A hexomino in the magnetic field B = 4

■ · · · ·
■ ■ ■ ■ ■

These unit squares have the origin at the picture's lower left corner. Bound the lowest eigenvalue λ₁ of the continuum (−i∇ − A)², with curl A = B and hard walls.

Bounds, including that on |A|, are rounded outwards (lower ones down, upper ones up). Percentages come from the printed bounds.

The flux is 4×6/2π = 3.82 quanta. Take A = B(−0.1x − 0.8y + 0.8, 0.2x + 0.1y − 0.4).

hull corner | A/B | squared
(0, 0) | (0.8, −0.4) | 0.8
(5, 0) | (0.3, 0.6) | 0.45
(5, 1) | (−0.5, 0.7) | 0.74
(1, 2) | (−0.9, 0) | 0.81
(0, 2) | (−0.8, −0.2) | 0.68

So |A| ≤ 0.9B, and by the triangle inequality no √λₙ moves faster than 0.9 per unit of B. If the bound so carried for level n exceeds Ritz value n − 1, Lehmann–Goerisch restores tight lower bounds below n. Each step thus spends at least one level. At B = 0, where Lehmann–Goerisch starts the chain from Liu's bound on a higher level, 9.3573 ≤ λ₁ ≤ 9.3581. Each row carries one bound to the next field, checks it against the Ritz value below it, and encloses λ₁ there.

at the old B | new B | carried bound | Ritz | λ₁
λ₂₅ ≥ 69.67 | 0.02 | (√69.67 − 0.018)² ≥ 69.36 | λ₂₄ ≤ 67.39 | 9.357 to 9.359
λ₂₄ ≥ 66.65 | 0.04 | (√66.65 − 0.018)² ≥ 66.35 | λ₂₃ ≤ 65.64 | 9.357 to 9.359
λ₂₃ ≥ 64.07 | 0.12 | (√64.07 − 0.072)² ≥ 62.92 | λ₂₂ ≤ 61.34 | 9.357 to 9.359
λ₂₂ ≥ 60.76 | 0.26 | (√60.76 − 0.126)² ≥ 58.81 | λ₂₁ ≤ 57.76 | 9.359 to 9.361
λ₂₁ ≥ 57.25 | 0.28 | (√57.25 − 0.018)² ≥ 56.97 | λ₂₀ ≤ 56.12 | 9.359 to 9.361
λ₂₀ ≥ 55.59 | 0.42 | (√55.59 − 0.126)² ≥ 53.72 | λ₁₉ ≤ 52.96 | 9.363 to 9.365
λ₁₉ ≥ 52.52 | 0.64 | (√52.52 − 0.198)² ≥ 49.68 | λ₁₈ ≤ 49.36 | 9.370 to 9.372
λ₁₇ ≥ 48.81 | 0.78 | (√48.81 − 0.126)² ≥ 47.06 | λ₁₆ ≤ 46.70 | 9.377 to 9.379
λ₁₆ ≥ 46.44 | 0.86 | (√46.44 − 0.072)² ≥ 45.46 | λ₁₅ ≤ 45.05 | 9.382 to 9.384
λ₁₅ ≥ 44.84 | 0.96 | (√44.84 − 0.09)² ≥ 43.64 | λ₁₄ ≤ 43.35 | 9.388 to 9.390
λ₁₄ ≥ 43.05 | 1.06 | (√43.05 − 0.09)² ≥ 41.87 | λ₁₃ ≤ 41.60 | 9.395 to 9.397
λ₁₃ ≥ 41.44 | 1.14 | (√41.44 − 0.072)² ≥ 40.51 | λ₁₂ ≤ 40.29 | 9.401 to 9.403
λ₁₁ ≥ 39.64 | 1.6 | (√39.64 − 0.414)² ≥ 34.59 | λ₁₀ ≤ 34.35 | 9.443 to 9.445
λ₁₀ ≥ 34.11 | 1.86 | (√34.11 − 0.234)² ≥ 31.43 | λ₉ ≤ 31.17 | 9.474 to 9.476
λ₉ ≥ 30.98 | 2.12 | (√30.98 − 0.234)² ≥ 28.42 | λ₈ ≤ 28.16 | 9.508 to 9.511
λ₈ ≥ 28.09 | 2.6 | (√28.09 − 0.432)² ≥ 23.69 | λ₇ ≤ 23.50 | 9.585 to 9.587
λ₇ ≥ 23.45 | 3.02 | (√23.45 − 0.378)² ≥ 19.93 | λ₆ ≤ 19.70 | 9.664 to 9.666
λ₆ ≥ 19.68 | 3.34 | (√19.68 − 0.288)² ≥ 17.20 | λ₅ ≤ 17.09 | 9.732 to 9.735
λ₅ ≥ 17.06 | 3.64 | (√17.06 − 0.27)² ≥ 14.90 | λ₄ ≤ 14.83 | 9.801 to 9.805
λ₄ ≥ 14.80 | 3.94 | (√14.80 − 0.27)² ≥ 12.79 | λ₃ ≤ 12.66 | 9.876 to 9.881
λ₃ ≥ 12.64 | 4 | (√12.64 − 0.054)² ≥ 12.25 | λ₂ ≤ 11.07 | 9.8919 to 9.8960

After 21 steps with 821 quintic functions (6.5 s), 9.8919 ≤ λ₁ ≤ 9.8960, a width of 0.76% of the magnetic shift, which is about 9.8960 − 9.3573 = 0.5387. Also 11.06 ≤ λ₂ ≤ 11.07. The Landau bound λ₁ ≥ B reaches 40% of λ₁, and the diamagnetic bound, which is the field-free 9.3573, reaches 95%. Uncertified, the field-free state has the position covariance C ≈ [0.408, −0.0716; −0.0716, 0.0949], so its shift B² det C/tr C ≈ 1.07 in the best linear gauge is 1.99 times the true one.